The order of the levels of a spiked oscillator

In the continuum in three dimensions, H = −∇² + V(r) (ħ = 1, mass ½), with V(r) = r² + 1/r³. A level's label starts with its number of radial nodes plus one. In what order do the lowest levels come, and how short a proof does each step have?

Bounds are rounded outwards (lower ones down, upper ones up), and each staircase's heights away from the curve that it bounds, sometimes with an extra margin. Gaps between levels come from the printed numbers.

At a fixed energy ε, the reduced radial function obeys w″ = Qw, with Q = ℓ(ℓ + 1)/r² + (V − ε). By Sturm's theorem its zeros count the sector's levels below ε, and raising Q can only remove zeros. So a staircase above Q can prove that one level is below ε, and a staircase below Q that the next is above. The table lists consecutive levels from a validated integration, with the running number of states, not counting spin. It then gives the uncertified kinetic energy, the gap to the next level, between the middles of their intervals and relative to the lower one's kinetic energy, a separating ε, and the fewest steps found for the two staircases, with at most 60 each and round radii.

level | E between | states | ⟨T⟩ | gap | ε | steps
1s | 4.384 and 4.385 | 1 | 1.29 | 91% | 5 | 12 + 7
1p | 5.560 and 5.561 | 4 | 2.21 | 78% | 6.4 | 9 + 4
1d | 7.277 and 7.278 | 9 | 3.32 | 39% | 7.9 | 12 + 12
2s | 8.583 and 8.584 | 10 | 3.32 | 18% | 8.9 | 35 + 16
1f | 9.166 and 9.167 | 17 | 4.38 | 11% | 9.4 | 26 + 35
2p | 9.669 and 9.670 | 20 | 4.19 | 34% | 10.4 | 17 + 5
1g | 11.112 and 11.113 | 29 | 5.42 | 4.0% | – | none found
2d | 11.328 and 11.329 | 34 | 5.29 | 26% | 12 | 18 + 18
3s | 12.721 and 12.722 | 35 | 5.33 | – | – | –

Two of these pairs of staircases are written out below. On a step of height ±k², let a be k times its length. Then y = w′/w becomes k(y + k tanh a)/(k + y tanh a) for +k², and k(y − k tan a)/(k + y tan a) for −k². w starts at zero, and the last step adds a zero if it's entered with y < −k. A wall is an infinitely high step, which starts w at zero or ends the count. Each row gives the radius where a step ends, its height (proved in interval arithmetic), a, the new y and the zeros so far. The proof itself uses unrounded a and y.

For 1d < 7.9, Q = 1/r³ + 6/r² − 7.9 + r², and a staircase above Q must give at least one zero:
r | height | a | y | zeros
0.53 | wall | – | ∞ | 0
0.8 | 20.46 | 1.221 | 5.385 | 0
1 | 4.07 | 0.4035 | 3.045 | 0
1.2 | 0.11 | 0.06633 | 1.907 | 0
1.4 | −1.71 | 0.2615 | 1.120 | 0
1.9 | −2.48 | 0.7874 | −0.2690 | 0
2.1 | −2.02 | 0.2843 | −0.7244 | 0
2.35 | −1.21 | 0.2750 | −1.271 | 0
2.6 | −0.19 | 0.1090 | −1.936 | 0
2.95 | 1.54 | 0.4343 | −3.946 | 0
3.9 | 7.73 | 2.641 | 2.948 | 1
∞ | wall | – | – | 1

For 2s > 7.9, Q = 1/r³ − 7.9 + r², and a staircase below Q must give at most one zero:
r | height | a | y | zeros
0.27 | 42.97 | 1.770 | 6.947 | 0
0.41 | 6.77 | 0.3643 | 4.066 | 0
0.55 | −1.59 | 0.1765 | 2.439 | 0
0.71 | −4.61 | 0.3435 | 1.188 | 0
1.85 | −5.94 | 2.778 | 2.595 | 1
2.1 | −4.32 | 0.5196 | 0.8201 | 1
2.3 | −3.39 | 0.3682 | 0.09358 | 1
2.5 | −2.53 | 0.3181 | −0.4220 | 1
2.7 | −1.59 | 0.2522 | −0.8175 | 1
2.95 | −0.56 | 0.1871 | −1.209 | 1
3.3 | 0.84 | 0.3208 | −1.566 | 1
∞ | 3.01 | – | k ≈ 1.735 | 1

For 2p < 10.4, Q = 1/r³ + 2/r² − 10.4 + r², and a staircase above Q must give at least two zeros:
r | height | a | y | zeros
0.28 | wall | – | ∞ | 0
0.43 | 60.75 | 1.169 | 9.459 | 0
0.56 | 13.18 | 0.4720 | 5.152 | 0
0.68 | 1.99 | 0.1693 | 3.342 | 0
0.8 | −2.43 | 0.1871 | 2.167 | 0
0.93 | −4.68 | 0.2812 | 1.196 | 0
1.1 | −5.97 | 0.4154 | 0.09757 | 0
1.6 | −6.78 | 1.302 | −8.233 | 0
2.2 | −5.05 | 1.348 | 1.196 | 1
2.4 | −4.22 | 0.4109 | 0.2398 | 1
2.6 | −3.28 | 0.3622 | −0.4251 | 1
2.75 | −2.52 | 0.2381 | −0.8668 | 1
2.95 | −1.42 | 0.2383 | −1.404 | 1
3.2 | 0.07 | 0.06614 | −2.136 | 1
3.5 | 2.04 | 0.4285 | −3.938 | 1
4.4 | 9.08 | 2.712 | 3.220 | 2
∞ | wall | – | – | 2

For 1g > 10.4, Q = 1/r³ + 20/r² − 10.4 + r², and a staircase below Q must give no zeros:
r | height | a | y | zeros
1.25 | 4.47 | 2.643 | 2.136 | 0
1.6 | 0.21 | 0.1604 | 1.268 | 0
2.75 | −1.36 | 1.341 | −0.6580 | 0
3.2 | −0.15 | 0.1743 | −1.036 | 0
∞ | 1.82 | – | k ≈ 1.349 | 0